Error bounds on the electron repulsion of divinylamine

Divinylamine, C₄H₇N, is the planar all-trans zigzag CH₂–CH–NH–CH–CH₂, numbered 1 to 5 in that order. Its chain bonds lie in the yz plane at ±30° to +y, with the even atoms towards +z, and all its angles are 120°. Its bonds, and their symmetric copies, are C1–C2 = 1.35, C2–N3 = 1.39, C–H = 1.09 and N–H = 1.01 Å. Ĥ is the Coulomb Hamiltonian of 6 π electrons (32 more are frozen) in 5 orbitals: π₁² π₂² π₃² of Hartree–Fock (RHF) in cc-pVDZ, and the 2 virtual π combinations closest to the STO-3G space. Its rounded integrals define a finite-basis problem, not the continuum one. Energies are in mEh, with totals counted from E(RHF) = −209.957 Eh. The Fock levels are π₁ −544 (58% on N3), π₂ −378 (26% each on C1 and C5), π₃ −279, π₄ 274 (26% each on C2 and C4) and π₅ 342 (27% each on C2 and C4). Percentages are uncertified weights of orbitals on atoms and, below, of vectors in excitations i → a of the RHF determinant (only the largest are listed).

ψ is the lowest of 28 ¹A₁ states (in C₂v), and A is the electron repulsion, Σ1/r_ij over pairs of the 6 active electrons (in Eh). Operators are projected on these states. Atomic orbitals are the valence STO-3G functions, projected on the active orbitals and Löwdin-orthogonalized. Enclose ⟨A⟩ in ψ from the means E, a and standard deviations σ, Δ of Ĥ, A in trial states φ: the normalized Møller–Plesset wavefunctions through a given order. A sharp floor under the second level may be used. Bounds are rounded outwards. Widths are taken from the printed bounds; other table entries, intermediate steps and diagnostics use unrounded values.

As an exception, ratios quoted in the text come from the printed numbers. Bounds on sin θ are rounded up, and the worst-case cos θ down.

On the ¹A₁ states, verified factorizations give A₋ = 3.7 ≤ A ≤ A₊ = 5.45. The determinant's Δ² = 0.360² is 38% π₃ → π₅, 32% π₂ → π₄ and 8.8% π₂ π₃ → π₄ π₅, and its σ² = 194² is 31% π₂ π₃ → π₄ π₅, 15% π₂² → π₄² and 14% π₁ π₂ → π₄ π₅. The second ¹A₁ level (36% π₃ → π₅), rounded down, is β = 331. A verified Cholesky factorization of Ĥ − β plus a rank-one term proves that only ψ lies below it (this step needs the whole matrix, and is not timed below).

Write ψ = φ cos θ + χ sin θ, with χ ⊥ φ. Any admixture of levels above β adds to the spread of φ's energy, so (Temple, Eckart) tan θ ≤ σ/(β − E), which for order 1 is 83.58/(331 + 39.0): at worst, sin θ = 0.2204 and cos θ = 0.9754. If B ⪰ 0 has mean b in φ, Cauchy–Schwarz gives ⟨B⟩ ≥ ⟨ψ|B|φ⟩²/b ≥ (b cos θ − Δ sin θ)²/b for a positive bracket (Weinhold). Here a = 4.046 and Δ = 0.3056. For B = A − 3.7 the bracket is 0.346×0.9754 − 0.3056×0.2204 = 0.270, so ⟨A⟩ ≥ 3.7 + 0.270²/0.346 ≈ 3.91. For B = 5.45 − A the bracket is 1.404×0.9754 − 0.3056×0.2204 = 1.302, so ⟨A⟩ ≤ 5.45 − 1.302²/1.404 ≈ 4.25.

The same steps for each trial state, with the milliseconds taken to find it, give:
φ | dimension | ms | E | σ | a | Δ | sin θ ≤ | lower | upper
RHF | 1 | <0.1 | 0.0 | 194 | 4.095 | 0.360 | 0.506 | 3.76 | 4.74
order 1 | 16 | 0.1 | −39.0 | 83.6 | 4.046 | 0.306 | 0.221 | 3.91 | 4.25
order 2 | 28 | 0.1 | −46.4 | 39.0 | 4.033 | 0.286 | 0.103 | 3.97 | 4.11
order 3 | 28 | 0.2 | −47.9 | 18.8 | 4.030 | 0.279 | 0.0497 | 4.002 | 4.062
order 4 | 28 | 0.2 | −48.2 | 9.20 | 4.029 | 0.276 | 0.0243 | 4.015 | 4.044
order 6 | 28 | 0.3 | −48.3 | 2.10 | 4.0293 | 0.274 | 0.00553 | 4.0262 | 4.0324
order 8 | 28 | 0.4 | −48.3 | 0.408 | 4.0294 | 0.274 | 0.00108 | 4.0288 | 4.0300

The RHF value, 4.094796, is first excluded by order 3, and order 8 proves that correlation in this space lowers ⟨A⟩ by 0.0647 to 0.0660 Eh. The width at order 8 is 1.8% of 0.0654, the distance from RHF's 4.0948 to the uncertified true 4.0294.

Diagonalization (uncertified) gives E₀ = −48.32 and ⟨A⟩ = 4.02943, and locates the slack. For some of the trial states, the table compares the bound on sin θ that an exact E₀ would allow with the true value, and then shows what the error χ is made of and how much it changes ⟨A⟩:
φ | E − E₀ | Eckart's √((E − E₀)/(β − E₀)) | true sin θ | χ | unsigned cosine of χ and (A − a)φ | linear term, sin 2θ ⟨χ, Aφ⟩ | ⟨A⟩ − a
order 1 | 9.3 | 0.16 | 0.11 | 86% doubles | 0.27 | −0.019 | −0.016
order 2 | 1.9 | 0.072 | 0.052 | 72% doubles | 0.14 | −0.0042 | −0.0038
order 3 | 0.41 | 0.033 | 0.024 | 59% doubles | 0.056 | −0.00073 | −0.00065
order 4 | 0.088 | 0.016 | 0.010 | 46% doubles | 0.0077 | 4.4×10⁻⁵ | 6.0×10⁻⁵
order 6 | 0.0038 | 0.0032 | 0.0020 | 53% quadruples | 0.11 | 0.00012 | 0.00012

At order 2, the bound on sin θ is 2.0 times the truth: it allows for an error only 379 above E₀, while the root-mean-square excitation is 749. For order 2, (A − a)φ is 75% singles and χ mainly doubles, and taking the two as parallel overstates the linear term 7.1-fold.

With order 8's sin θ ≤ 0.00108, other observables are bounded too:
observable | range | RHF | a | Δ | lower | upper
π population of C1, the number of electrons in its atomic orbital, averaged over its C₂v images | [0, 2] | 1.1756 | 1.1464 | 0.393 | 1.1455 | 1.1473
quadrupole moment Θ_xx, ½Σq(3x² − r²) over all charges q, about the centre of nuclear charge (in ea₀²) | [−19.4, 14.2] | −4.717 | −5.001 | 5.62 | −5.014 | −4.988

Varying C1–C2, with new orbitals, order 8 gives:
C1–C2 | β − E | σ | sin θ ≤ | range | a | Δ | lower | upper
1.20 Å | 477 | 0.253 | 0.000532 | [3.88, 5.64] | 4.20196 | 0.282 | 4.20165 | 4.20226
1.35 Å | 379 | 0.408 | 0.00108 | [3.7, 5.45] | 4.0294 | 0.274 | 4.0288 | 4.0300
1.50 Å | 289 | 0.616 | 0.00214 | [3.54, 5.39] | 3.8787 | 0.264 | 3.8775 | 3.8799
1.60 Å | 240 | 0.788 | 0.00329 | [3.45, 5.37] | 3.7879 | 0.257 | 3.7862 | 3.7897

So ⟨A⟩ falls at each step from 1.20 Å to 1.60 Å.